Quantum Max Cut on a triangle-free graph with 9 vertices and 11 edges

On 9 qubits, hᵢⱼ = (1 − SWAPᵢⱼ)/2 projects on a singlet. Bound the top eigenvalue λ of Σ hᵢⱼ over the 11 edges 1–2, 2–3, 3–4, 3–7, 4–5, 4–8, 5–6, 6–7, 6–9, 7–8, 8–9.

Bounds are rounded outwards (lower ones down, upper ones up). Percentages come from the printed bounds, and the share of λ that the matching achieves is rounded down.

Any state's score bounds λ from below. A maximum cut, {1,3,5,6,8} | {2,4,7,9}, misses 5–6, and scores 10/2 as a product state. Singlets on the matching 2–3, 4–5, 6–7, 8–9 leave 1/4 on the other edges, and score 4 + 7/4 = 5.75.

From above, a star of d edges has Σh ≤ (d+1)/2, so the positive parts of 2⟨h⟩ − 1 form a fractional matching. Its dual, yᵢ + yⱼ ≥ 1 with y = 1 on {2} and 1/2 on {3…9} (0 elsewhere), gives λ ≤ (11 + 4.5)/2 = 7.75.

Squares of Hermitian operators are nonnegative, and expand by h² = h and {hᵢⱼ, hᵢₖ} = (hᵢⱼ + hᵢₖ − hⱼₖ)/2.
  (4 − 3h₁₂ − 2h₂₃)² = 16 − 12h₁₂ − 9h₂₃ − 3h₁₃, weight 17
  (6 − 2h₂₃ − 3h₃₄ − 4h₃₇)² = 36 − 13h₂₃ − 18h₃₄ − 22h₃₇ − 3h₂₄ − 4h₂₇ − 6h₄₇, weight 4
  (2 − (h₃₄ + h₄₅ + h₄₈))² = 4 − 2(h₃₄ + h₄₅ + h₄₈) − 0.5(h₃₅ + h₃₈ + h₅₈), weight 63
  (3 − 2(h₄₅ + h₅₆))² = 9 − 6(h₄₅ + h₅₆) − 2h₄₆, weight 13
  (2 − (h₅₆ + h₆₇ + h₆₉))² = 4 − 2(h₅₆ + h₆₇ + h₆₉) − 0.5(h₅₇ + h₅₉ + h₇₉), weight 63
  (8 − 5h₃₇ − 3h₆₇ − 4h₇₈)² = 64 − 37.5h₃₇ − 25.5h₆₇ − 32h₇₈ − 7.5h₃₆ − 10h₃₈ − 6h₆₈, weight 3
  (6 − 2h₄₈ − 3h₇₈ − 4h₈₉)² = 36 − 13h₄₈ − 18h₇₈ − 22h₈₉ − 3h₄₇ − 4h₄₉ − 6h₇₉, weight 6
  (3 − 2(h₆₉ + h₈₉))² = 9 − 6(h₆₉ + h₈₉) − 2h₆₈, weight 12
The weighted sum is ≥ 0, with constant 17×16 + 4×36 + 63×4 + 13×9 + 63×4 + 3×64 + 6×36 + 12×9 = 1553. Dropping non-edges, each coefficient of −h should reach 204:
  1–2: 17×12 = 204
  2–3: 17×9 + 4×13 = 205
  3–4: 4×18 + 63×2 = 198, short by 6
  3–7: 4×22 + 3×37.5 = 200.5, short by 3.5
  4–5: 63×2 + 13×6 = 204
  4–8: 63×2 + 6×13 = 204
  5–6: 13×6 + 63×2 = 204
  6–7: 63×2 + 3×25.5 = 202.5, short by 1.5
  6–9: 63×2 + 12×6 = 198, short by 6
  7–8: 3×32 + 6×18 = 204
  8–9: 6×22 + 12×6 = 204
Since h ≤ 1, λ ≤ (1553 + 17)/204 < 7.6961.

Diagonalization certifies 6.96621 ≤ λ ≤ 6.96622. Measured from the lower end, the stars are 11% off and these squares 10%. At level k of a hierarchy, a semidefinite program finds the best sum of squares of degree-k polynomials in Paulis or swaps:
  Pauli level 1 (36 moments): λ ≤ 9.9674, 43% off
  swap level 1 (414 moments): λ ≤ 7.1060, 2.0% off
  Pauli level 2 (414 moments, 0.2 s): λ ≤ 7.0088, 0.61% off
  swap level 1 plus products of two edges (932 moments, 0.9 s): λ ≤ 6.96622, <0.001% off

Uncertified ⟨h⟩ at swap level 1 (in brackets, the top eigenstate): 0.89 (0.91) on 1–2, 0.54 (0.52) on 2–3, 0.69 (0.71) on 3–4, 0.62 (0.55) on 3–7, 0.59 (0.56) on 4–5, 0.56 (0.56) on 4–8, 0.56 (0.44) on 5–6, 0.59 (0.61) on 6–7, 0.72 (0.79) on 6–9, 0.68 (0.71) on 7–8, 0.65 (0.61) on 8–9. The relaxation puts 12.138 on the 36 pairs within {1…9}, where a total spin ≥ 1/2 allows (9 − 1)(9 + 3)/8 = 12. That constraint alone gives 7.0939, closing 9% of the gap.

Total spin 9/2 scores 0. For each lower total spin S, the top eigenvalue, and its bound from swap level 1 with ⟨hS²⟩ = S(S+1)⟨h⟩ imposed:
  S = 7/2, irrep [8,1], dimension 9 − 1 = 8: 2.691; bound 2.691
  S = 5/2, irrep [7,2], dimension 36 − 9 = 27: 4.710; bound 4.836
  S = 3/2, irrep [6,3], dimension 84 − 36 = 48: 6.143; bound 6.330
  S = 1/2, irrep [5,4], dimension 126 − 84 = 42: 6.966; bound 7.084
Only S = 1/2 has a bound reaching λ.

By the printed squares alone, the matching achieves 5.75/7.6961 ≥ 74.7% of λ. With an integral matching the star formula would read (11 + 4)/2 = 7.5, which the squares miss but diagonalization confirms.